6 + 1 + 2 unequal charges on the sphere S² with the long-range repulsion −r

9 classical particles lie on the unit sphere in ℝ³: 6 of kind A with charge q = 1, 1 of kind B with charge q = 2 and 2 of kind C with charge q = 6. A pair at chord distance r has the energy qq′ times −r. Enclose the lowest total energy E₀.

Bounds are rounded outwards (lower ones down, upper ones up). Unless stated otherwise, gaps come from the printed bounds, and shares of the gap are rounded so that they add up.

With t = x·y = 1 − r²/2, two unit charges have f(t) = −(2 − 2t)^(1/2). The zonal polynomials of S² are P₁ = t, P₂ = (3t² − 1)/2, P₃ = (5t³ − 3t)/2, P₄ = (35t⁴ − 30t² + 3)/8, … By the addition theorem, Σ_ij z_i z_j P_k(t_ij) ≥ 0 for any weights z.

First take z = q. Then any h = Σ c_k P_k ≤ f with c₁, c₂, … ≥ 0 gives E₀ ≥ [400c₀ − 82h(1)]/2, as Σq = 20 and Σq² = 82. That is the Delsarte–Yudin problem for M = 200/41 ≈ 4.878 equal particles. If their low multipoles vanished, a particle's partners would have Σ t^j = M⟨t^j⟩ − 1, with the uniform average ⟨t^j⟩, that is −1, 0.626, −1, … The best h of degree m touches f at the nodes t of their Gauss or Radau rule, with weights w, and proves 41 Σ w f. The table uses the unrounded t and w.
m | t (w) | f(t) | lower bound
1 | −0.258 (3.88) | −1.586 | −252.20
2 | −1 (0.57), −0.130 (3.31) | −2.000, −1.503 | −250.64

A single h touches f at the same t for all pairs, whatever their charges. Instead give pairs of the kinds a and b their own h_ab = c_ab + Σ G_k[a, b] P_k ≤ f. If the matrices G_k are positive semidefinite, each multipole term T_k = ½ Σ_ij q_i q_j G_k[a_i, a_j] P_k(t_ij) is nonnegative, and E is a constant plus Σ_pairs qq′(f − h_ab) + Σ T_k. A certificate of degree 3, checked in interval arithmetic, is
h_AA = −1.34804 + 0.7782 P₁ + 0.1582 P₂ + 0.0549 P₃
h_AB = −1.3484 + 0.7685 P₁ + 0.1478 P₂ + 0.0399 P₃
h_AC = −1.38511 + 0.6808 P₁ + 0.0605 P₂ − 0.0054 P₃
h_BC = −1.3888 + 0.6724 P₁ + 0.0565 P₂ − 0.0039 P₃
h_CC = −1.43267 + 0.5957 P₁ + 0.0232 P₂ + 0.0006 P₃
The lone B has no pair of its own, and G_k[B, B] = 0.759, 0.1381, 0.0291. The G_k pass an exact positivity test, with determinants 9.8×10⁻¹⁰, 8.1×10⁻¹¹, 3.5×10⁻¹⁰. The constant is qq′c_ab for each pair, less ½q² Σ_k G_k[a, a] for each particle:
E₀ ≥ 15 × (−1.34804) + 12 × (−1.3484) + 72 × (−1.38511) + 24 × (−1.3888) + 36 × (−1.43267) − 3 × 0.9913 − 2 × 0.9262 − 36 × 0.6195 = −248.16494.

Semidefinite programs give the best certificates. The middle columns are the dual optimum's nearest shell with at least 0.05 partners, as t (partners), and are uncertified.
degree | A around A | A around B | A around C | B around C | C around C | lower bound | seconds
1 | 0.15 (5) | 0.105 (6) | −0.193 (6) | −0.255 (1) | −0.673 (1) | −250.71 | 0.09
2 | 0.543 (3.5) | 0.456 (4.77) | −0.153 (5.94) | −0.275 (1) | −0.714 (1) | −248.588 | 0.1
3 | 0.621 (3.58) | 0.518 (3.75) | −0.135 (5.28) | −0.228 (1) | −0.641 (1) | −248.156 | 0.2
4 | 0.712 (2.95) | 0.575 (3.3) | −0.089 (4.39) | −0.226 (0.95) | −0.601 (1) | −247.9106 | 0.3
7 | 0.74 (2.6) | 0.58 (2.87) | −0.07 (4.03) | −0.203 (0.99) | −0.595 (1) | −247.8697 | 0.5
14 | 0.74 (2.6) | 0.58 (2.87) | −0.07 (4.03) | −0.203 (0.99) | −0.595 (1) | −247.8697 | 0.95

The best of 800 numerical descents (point group Cs) has its nearest pairs in these ranges (up to four in a row).
pairs | t (partners) | energy of all such pairs
A around A | 0.82 to 0.73 (2.33), 0.49 (0.67), 0.31 (0.67), 0.15 (0.67) | −15.195491
A around B | 0.56 (2), −0.14 (2), −0.7 (1), −0.98 (1) | −17.494916
A around C | 0.03 to −0.06 (3), −0.22 (1), −0.68 to −0.69 (2) | −114.163551
B around C | −0.11 (1) | −35.705413
C around C | −0.64 (1) | −65.252625
So −247.8697 ≤ E₀ ≤ −247.8119. Relative to the correlation energy (the 35.81 saved over random positions), the gap is 7.9% with a single h of degree 2, and with matrices 8.1% at degree 1, 2.2% at 2, 0.96% at 3, 0.28% at 4, 0.16% at 7 and 0.16% at 14.

From unrounded values, the last gap comes from T₄ (20%), T₃ (14%), T₅ (14%), f − h on AC pairs (12%) and other terms, each no larger (40% in all). In the degree-14 certificate, the top eigenvectors of G₁, G₂, …, times the charges, weight a C 5.21, 2.18, −0.86, −1.57 times as much as an A, against the charge ratio 6.